Two biased qubits, and one mode with rotating-wave coupling

With Pauli matrices X, Y, Z and an untruncated oscillator a, in units of a's quantum,
H = 0.25(X₁ + X₂) + 0.5Z₁ + Z₂ + a†a + [(0.5X₁ − 0.5iY₁ + 0.25X₂ − 0.25iY₂)a† + h.c.].
Bound the ground energy E from below, by sums of squares and by constraints on the ground state's moments.

Bounds are rounded outwards (lower ones down, upper ones up). Gaps and percentages come from the printed numbers.

H is real. A Ritz state with up to 6 quanta gives E ≤ −1.81508150, which is S ≈ 0.225 below the uncoupled level at −1.590. Dropping the square A†A with A = 0.5X₁ − 0.5iY₁ + 0.25X₂ − 0.25iY₂ + a leaves −0.625 + 0.25(X₁ + X₂) + 0.875Z₂ − 0.25(X₁X₂ + Y₁Y₂), so E ≥ −1.9134, a gap of 0.44 S.

Any other squares A†A may be dropped too, if what remains acts on the qubits alone. Letting A combine a, a† and qubit operators of the same symmetry gives −1.8336, closing 81% of that gap. Further terms in A, the best pair first, with the runners-up in brackets:
Z₁a and Z₁a†: −1.81577, 99% closed (in their place, the pair with Z₁Z₂a would reach about −1.81661 and that with Z₂a −1.82505).
X₁a and X₁a†: −1.8150873, 99.99% closed (in their place, the pair with iY₁a would reach about −1.8150873 and that with X₁Z₂a −1.8150907).

Pruned and rounded, such a certificate is H = R + Σ Qᵢⱼvᵢ†vⱼ, with Q positive semidefinite and given by its lower triangle:
v = (1, X₁, Z₁, X₁X₂, iX₁Y₂, a, a†, X₁a, Z₁a, Z₁a†),
Q = [0.205; 0.142, 0.291; 0.215, 0.153, 0.229; 0.054, 0.048, 0.042, 0.294; −0.05, −0.027, −0.038, −0.273, 0.257; 0.058, 0.144, 0.065, 0.002, 0.007, 0.122; 0.045, 0.086, 0.049, −0.002, 0.007, 0.045, 0.027; 0.27, 0.018, 0.272, 0.25, −0.25, 0, 0, 0.658; −0.158, −0.141, −0.169, 0.001, −0.004, −0.027, −0.045, −0.129, 0.165; 0.044, 0.087, 0.048, 0.001, 0.004, 0.045, 0.027, 0, −0.045, 0.028].
Expanding reproduces H's terms with oscillators, for example:
X₁a: 0.27 + 0.144 + 0.086 = 0.5
iY₁a: 0.141 + 0.087 + 0.272 = 0.5
X₂a: 0.25
iY₂a: 0.25
a†a: 0.122 + 0.027 + 0.658 + 0.165 + 0.028 = 1
a: 0.058 + 0.045 + 0.018 − 0.169 + 0.048 = 0
Z₁a: −0.158 + 0.044 + 0.065 + 0.049 = 0
X₁X₂a: 0.002 − 0.002 = 0
iX₁Y₂a: −0.007 + 0.007 = 0
iY₁X₂a: −0.001 + 0.001 = 0
What remains is R = −1.331 − 0.034X₁ + 0.016Z₁ + 0.154X₂ + 0.454Z₂ − 0.108X₁X₂ − 0.076Y₁Y₂, whose lowest eigenvalue gives E ≥ −1.828. This short version closes 87% of the first gap.

Allowing every A that is linear in the oscillator is the same as minimizing ⟨H⟩ over moments of degree 2 with all ⟨A†A⟩ ≥ 0, and gives −1.81508151. An eigenstate also has ⟨[H, O]⟩ = 0.
A ground state has ⟨O†[H, O]⟩ ≥ 0 as well, since O cannot lower its energy. One case limits the fourth moment:
O = a²: ⟨X₁a†²a − iY₁a†²a + 0.5X₂a†²a − 0.5iY₂a†²a + 2a†²a²⟩ ≤ 0.

With O running over the products whose commutator fits the degree, and ⟨Oᵢ†[H, Oⱼ]⟩ a positive matrix, these constraints leave the bound at −1.81508151, a gap of 4.4e-8 S, both at degree 2 (51 moments, 40 ms) and at degree 4 (125 moments, 0.2 s). The solver's residuals are bounded with the ground state's ‖aᵏψ‖ ≤ 1.5ᵏ, which follows from taking those powers for O. Maximizing ⟨H⟩ under all the constraints gives E ≤ −1.8150814 with no trial state.

With ⟨H⟩ held below the Ritz bound, the squares and commutators of degree 4, with the limits on fourth moments, enclose these moments of the equal mixture of ground states:
moment | optimum with squares of degree 2 (uncertified) | proved
⟨X₁⟩ | −0.845 | [−0.8450, −0.8449]
⟨Z₁⟩ | −0.347 | [−0.3472, −0.3471]
⟨X₂⟩ | −0.462 | [−0.4623, −0.4622]
⟨Z₂⟩ | −0.879 | [−0.8792, −0.8791]
⟨X₁a⟩ | −0.454 | [−0.4545, −0.4544]
⟨iY₁a⟩ | −0.205 | [−0.2046, −0.2045]
⟨X₂a⟩ | −0.235 | [−0.2350, −0.2349]
⟨iY₂a⟩ | −0.049 | [−0.0488, −0.0487]
⟨a²⟩ | 0.171 | [0.1714, 0.1715]